Sharing the kinetic energy among the terms of the potential 4 ln r + 0.5√r + r^(3/2)

In the continuum in three dimensions, H = −∇² + V(r) (ħ = 1, mass ½), with V(r) = 4 ln r + 0.5√r + r^(3/2). Bound the lowest level E for ℓ = 1, ℓ = 3 and ℓ = 5 by splitting H into three one-term problems. Errors, in brackets, are relative to the kinetic energy.

Bounds are rounded outwards (lower ones down, upper ones up), and the scaled levels ε are rounded down. Errors come from the printed numbers.

Give each term a share x of T = −∇². The lowest level of a sum is at least the sum of the lowest levels, which by scaling are 4[ε − ½ ln(4/x)] for 4 ln r, 0.5^(4/5) x^(1/5) ε for 0.5√r and x^(3/7) ε for r^(3/2). Each ε is the level for coefficients of unit size. It depends on λ, where the centrifugal term is (λ² − ¼)/r². Validated node counts bound ε from below. The best shares make ⟨T⟩ equal in the pieces' own ground states. Next, λ²/r² can have its own shares y, so that a piece's kinetic part is proportional to x(−d²/dr² − 1/(4r²)) + yλ²/r², and its own λ is λ√(y/x). The best y make the pieces agree on ⟨1/r²⟩ too. Moments are uncertified, as is a piece's slack, which is its energy in the true state minus its lowest level. Errors are measured from the middle of the true level's interval.

For ℓ = 1, λ = 1.5, and the true level has 6.2257414 < E < 6.2257415, ⟨T⟩ ≈ 3.31 and ⟨1/r²⟩ ≈ 0.959. With ε = 1.64114, 2.30049 and 4.25082, equal shares give 1.59475 + 1.06065 + 2.65456, or E ≥ 5.30 (28%), and ⟨T⟩ ≈ 6.00, 0.636 and 3.41. Shares 0.6055, 0.0425 and 0.352 give 2.7886 + 0.7025 + 2.7173, or E ≥ 6.208 (0.54%), with ⟨T⟩ ≈ 3.30, 3.31 and 3.31, and ⟨1/r²⟩ ≈ 0.992, 0.956 and 0.903. With both kinds of share:
term | x | y | own λ | ε | level | ⟨1/r²⟩ | share of slack
4 ln r | 0.527 | 0.6468 | 1.6618 | 1.71149 | 2.79226 | 0.959 | 46%
0.5√r | 0.043 | 0.0422 | 1.4860 | 2.29488 | 0.70247 | 0.960 | under 1%
r^(3/2) | 0.43 | 0.311 | 1.2757 | 3.91394 | 2.72602 | 0.960 | 54%
This sums to E ≥ 6.2207 (0.15%), so y removes 72% of the error. The radial function r exp(−½(r/b)²) has ⟨H⟩ ≈ 2.5/b² + 1.40631 + 4 ln b + 0.604946√b + 1.91769b^(3/2). At b = 0.869 that is 3.3106 + 0.8447 + 0.5639 + 1.5535, so E ≤ 6.273 (1.4%). The radial function r exp(−½(r/b)^1.6) has ⟨H⟩ ≈ 1.46107124/b² + 2.42746115 + 4 ln b + 0.68935228√b + 2.8843117b^(3/2). At b = 0.664 that is 3.3138682 + 0.7895686 + 0.5617269 + 1.5606097, so E ≤ 6.225774 (0.00098%).

For ℓ = 3, λ = 3.5, and the true level has 10.992753 < E < 10.992754, ⟨T⟩ ≈ 4.46 and ⟨1/r²⟩ ≈ 0.294. With ε = 2.28414, 2.95445 and 7.10007, equal shares give 4.167 + 1.362 + 4.434, or E ≥ 9.96 (23%), and ⟨T⟩ ≈ 6.00, 0.817 and 5.70. Shares 0.448, 0.0399 and 0.5121 give 4.7580 + 0.8909 + 5.3297, or E ≥ 10.978 (0.33%), with ⟨T⟩ ≈ 4.46, 4.47 and 4.46, and ⟨1/r²⟩ ≈ 0.303, 0.297 and 0.287. With both kinds of share:
term | x | y | own λ | ε | level | ⟨1/r²⟩
4 ln r | 0.35 | 0.472 | 4.0645 | 2.40986 | 4.76721 | 0.294
0.5√r | 0.037 | 0.0406 | 3.6663 | 2.99966 | 0.89102 | 0.294
r^(3/2) | 0.613 | 0.4874 | 3.1209 | 6.57712 | 5.33270 | 0.294
This sums to E ≥ 10.9909 (0.042%), so y removes 87% of the error. The radial function r³ exp(−½(r/b)^1.7) has ⟨H⟩ ≈ 2.812342/b² + 3.6922096 + 4 ln b + 0.800268√b + 4.310109b^(3/2). At b = 0.794 that is 4.460948 + 2.769522 + 0.713092 + 3.049432, so E ≤ 10.99300 (0.0055%).

For ℓ = 5, λ = 5.5, and the true level has 14.7715178 < E < 14.7715179, ⟨T⟩ ≈ 5.58 and ⟨1/r²⟩ ≈ 0.160. With ε = 2.67263, 3.44244 and 9.76623, equal shares give 5.721 + 1.587 + 6.099, or E ≥ 13.40 (25%), and ⟨T⟩ ≈ 6.00, 0.952 and 7.84. Shares 0.359, 0.0366 and 0.6044 give 5.8691 + 1.0203 + 7.8706, or E ≥ 14.760 (0.21%), with ⟨T⟩ ≈ 5.57, 5.58 and 5.58, and ⟨1/r²⟩ ≈ 0.163, 0.161 and 0.158. With both kinds of share:
term | x | y | own λ | ε | level | ⟨1/r²⟩
4 ln r | 0.26 | 0.374 | 6.5965 | 2.8352 | 5.874064 | 0.160
0.5√r | 0.032 | 0.0373 | 5.9380 | 3.53632 | 1.020370 | 0.160
r^(3/2) | 0.708 | 0.5887 | 5.0153 | 9.13246 | 7.876192 | 0.160
This sums to E ≥ 14.77062 (0.016%), so y removes 92% of the error. The radial function r⁵ exp(−½(r/b)^1.7) has ⟨H⟩ ≈ 3.8225615/b² + 4.6294444 + 4 ln b + 0.89717387√b + 5.9793792b^(3/2). At b = 0.828 that is 5.5756282 + 3.8744759 + 0.8163789 + 4.5050706, so E ≤ 14.771554 (0.00065%).